Consistent marginals for the spin-1 XXZ J₁–J₂ chain with a three-spin term

Each site n ∈ ℤ has a spin Sₙ of length 1 (ħ = 1), and

H = Σₙ [SˣₙSˣₙ₊₁ + SʸₙSʸₙ₊₁ + 3 SᶻₙSᶻₙ₊₁ + 0.75 (SˣₙSˣₙ₊₂ + SʸₙSʸₙ₊₂) + 2.25 SᶻₙSᶻₙ₊₂ + 0.25 (SˣₙSᶻₙ₊₁Sˣₙ₊₂ + SʸₙSᶻₙ₊₁Sʸₙ₊₂)].

Bound the ground-state energy per site, e, by requiring a cluster's density matrix to look translation invariant.

Gaps and percentages come from the printed, rounded numbers, unless stated otherwise.

On S₁S₂S₃, sharing each term equally among its copies gives

K = (1/2) (Sˣ₁Sˣ₂ + Sʸ₁Sʸ₂ + Sˣ₂Sˣ₃ + Sʸ₂Sʸ₃) + (3/2) (Sᶻ₁Sᶻ₂ + Sᶻ₂Sᶻ₃) + (3/4) (Sˣ₁Sˣ₃ + Sʸ₁Sʸ₃) + (9/4) Sᶻ₁Sᶻ₃ + (1/4) (Sˣ₁Sᶻ₂Sˣ₃ + Sʸ₁Sᶻ₂Sʸ₃),

whose translates add up to H. The lowest sectors of K begin at −2.484 for total Sᶻ = −1 (6 states), −3 for 0 (7) and −2.938 for 1 (6). So e ≥ −3 (bounds are verified and rounded outwards). Averaged over translations, the true state has the same reduced density matrix (marginal) on S₁S₂ and S₂S₃, and minimizing ⟨K⟩ under that condition raises the bound to −35/12. To see what matters, each row below requires one more operator to have the same mean on all its copies in the cluster. Each was picked for its gain and simplicity, from up to 13 tried at that step. Any last rows that gained almost nothing are left out.

operator | copies' means in the previous optimal density matrix | e ≥ | part of the full gain so far
Sᶻₙ | −0.17, 0.33, −0.17 | −2.9572 | 51%
(Sᶻₙ)² | 0.75, 0.50, 0.75 | −35/12 | 100%

The multipliers of these conditions add terms that cancel between translates. Rounded, they give the certificate

K′ = 0.5 (Sˣ₁Sˣ₂ + Sʸ₁Sʸ₂) + 0.5 (Sˣ₂Sˣ₃ + Sʸ₂Sʸ₃) + 1.5 Sᶻ₁Sᶻ₂ + 1.5 Sᶻ₂Sᶻ₃ + 0.75 (Sˣ₁Sˣ₃ + Sʸ₁Sʸ₃) + 2.25 Sᶻ₁Sᶻ₃ + 0.25 (Sˣ₁Sᶻ₂Sˣ₃ + Sʸ₁Sᶻ₂Sʸ₃) − (1/12) Sᶻ₁ + (1/6) Sᶻ₂ − (1/12) Sᶻ₃ + (1/6) (Sᶻ₁)² − (1/3) (Sᶻ₂)² + (1/6) (Sᶻ₃)².

On |1, 0, −1⟩, |1, −1, 0⟩, |0, 1, −1⟩, |0, 0, 0⟩, |0, −1, 1⟩, |−1, 1, 0⟩, |−1, 0, 1⟩ the matrix is [[−23/12, 0.5, 0.5, 0.75, 0, 0, 0], [0.5, −23/12, 0, 0.5, 0.5, 0, 0], [0.5, 0, −17/12, 0.5, 0, 1, 0], [0.75, 0.5, 0.5, 0, 0.5, 0.5, 0.75], [0, 0.5, 0, 0.5, −23/12, 0, 0.5], [0, 0, 1, 0.5, 0, −17/12, 0.5], [0, 0, 0, 0.75, 0.5, 0.5, −23/12]]. The lowest sectors of K′ begin at −2.670 for total Sᶻ = −1, −35/12 for 0 and −2.837 for 1. So e ≥ −35/12.

On S₁…S₄, equal shares give −3.558, and equal marginals on S₁S₂S₃ and S₂S₃S₄ give −2.676.

operator | copies' means in the previous optimal density matrix | e ≥ | part of the full gain so far | lost if only this row is dropped (from unrounded values)
SᶻₙSᶻₙ₊₁ | −0.88, 0.86, −0.88 | −2.824 | 83% | 79%
Sᶻₙ | −0.41, 0.41, 0.41, −0.41 | −2.763 | 90% | 3%
SˣₙSˣₙ₊₁ + SʸₙSʸₙ₊₁ | −0.36, 0.29, −0.36 | −2.706 | 97% | 6%
Sᶻₙ(Sᶻₙ₊₁)² | 0.036, 0.009, −0.019 | −2.703 | 97% | 1%
(Sᶻₙ)²Sᶻₙ₊₁ | −0.017, 0.043, 0.043 | −2.693 | 98% | 1%

Rounded, the multipliers of these conditions give

K″ = 0.25 (Sˣ₁Sˣ₂ + Sʸ₁Sʸ₂) + 0.5 (Sˣ₂Sˣ₃ + Sʸ₂Sʸ₃) + 0.25 (Sˣ₃Sˣ₄ + Sʸ₃Sʸ₄) + 0.75 Sᶻ₁Sᶻ₂ + 1.5 Sᶻ₂Sᶻ₃ + 0.75 Sᶻ₃Sᶻ₄ + 0.375 (Sˣ₁Sˣ₃ + Sʸ₁Sʸ₃) + 0.375 (Sˣ₂Sˣ₄ + Sʸ₂Sʸ₄) + 1.125 Sᶻ₁Sᶻ₃ + 1.125 Sᶻ₂Sᶻ₄ + 0.125 (Sˣ₁Sᶻ₂Sˣ₃ + Sʸ₁Sᶻ₂Sʸ₃) + 0.125 (Sˣ₂Sᶻ₃Sˣ₄ + Sʸ₂Sᶻ₃Sʸ₄) − 0.15 Sᶻ₁ + 0.15 Sᶻ₂ + 0.15 Sᶻ₃ − 0.15 Sᶻ₄ + 0.1 Sᶻ₁(Sᶻ₂)² + 0.2 Sᶻ₂(Sᶻ₃)² − 0.3 Sᶻ₃(Sᶻ₄)² − 0.3 (Sᶻ₁)²Sᶻ₂ + 0.2 (Sᶻ₂)²Sᶻ₃ + 0.1 (Sᶻ₃)²Sᶻ₄.

The lowest sectors of K″ begin at −2.646 for total Sᶻ = −1, −2.691 for 0 and −2.7293 for 1. So e ≥ −2.730. The last row's −2.693 uses the multipliers before rounding, and the full −2.676 uses all the conditions, in separate certificates.

Matrix-product states of bond dimension χ give e ≤ −2.363 (χ = 2), −2.402 (χ = 4) and −2.403 (χ = 8 to 32). The best product state found has −2.250, so the correlation energy is about 0.153. The table's three lower bounds impose no condition, equal means for the terms of H, and equal marginals. The gap from the third to −2.403 is given relative to the correlation energy.

cluster | states | no condition | terms of H | marginals | gap | time
S₁S₂S₃ | 27 | −3 | −3 | −35/12 | 336% | 0.03 s
S₁…S₄ | 81 | −3.558 | −2.779 | −2.676 | 178% | 0.05 s
S₁…S₅ | 243 | −2.804 | −2.519 | −2.439 | 24% | 0.2 s

Hence −2.439 ≤ e ≤ −2.403. The lower bound comes from the marginals on S₁…S₅, by a separate certificate that is not printed. On S₁…S₅, operators outside H close 69% of the gap left at −2.519.

uncertified mean | optimum on 3 spins | on 5 | trial state
SˣₙSˣₙ₊₁ + SʸₙSʸₙ₊₁ | −0.667 | −0.144 | −0.123
SᶻₙSᶻₙ₊₁ | −0.333 | −0.121 | −0.012
SˣₙSˣₙ₊₂ + SʸₙSʸₙ₊₂ | −0.667 | −0.523 | −0.206
SᶻₙSᶻₙ₊₂ | −0.333 | −0.679 | −0.921
SˣₙSᶻₙ₊₁Sˣₙ₊₂ + SʸₙSᶻₙ₊₁Sʸₙ₊₂ | 0.000 | −0.038 | −0.070
Sᶻₙ | 0.000 | 0.007 | 0.000
(Sᶻₙ)² | 0.667 | 0.834 | 0.956

The optimum has entropy under 0.01 bits on S₁S₂S₃ but 1.58 on S₁S₂, a drop that no translation-invariant state can have. On S₁…S₅ the drop is 0.21 bits.

With coefficient g on O = SˣₙSᶻₙ₊₁Sˣₙ₊₂ + SʸₙSᶻₙ₊₁Sʸₙ₊₂, equal marginals within S₁…S₅ and freshly optimized trial states with χ ≤ 16 give:

g | e ≥ | e ≤ | product state | gap | ⟨O⟩ at the optimum | in the trial state
0.125 | −2.436 | −2.397 | −2.250 | 27% | −0.017 | −0.035
0.25 | −2.439 | −2.403 | −2.250 | 24% | −0.038 | −0.070
0.375 | −2.446 | −2.414 | −2.250 | 20% | −0.072 | −0.104
0.5 | −2.459 | −2.429 | −2.250 | 17% | −0.142 | −0.139
0.75 | −2.515 | −2.472 | −2.250 | 19% | −0.319 | −0.207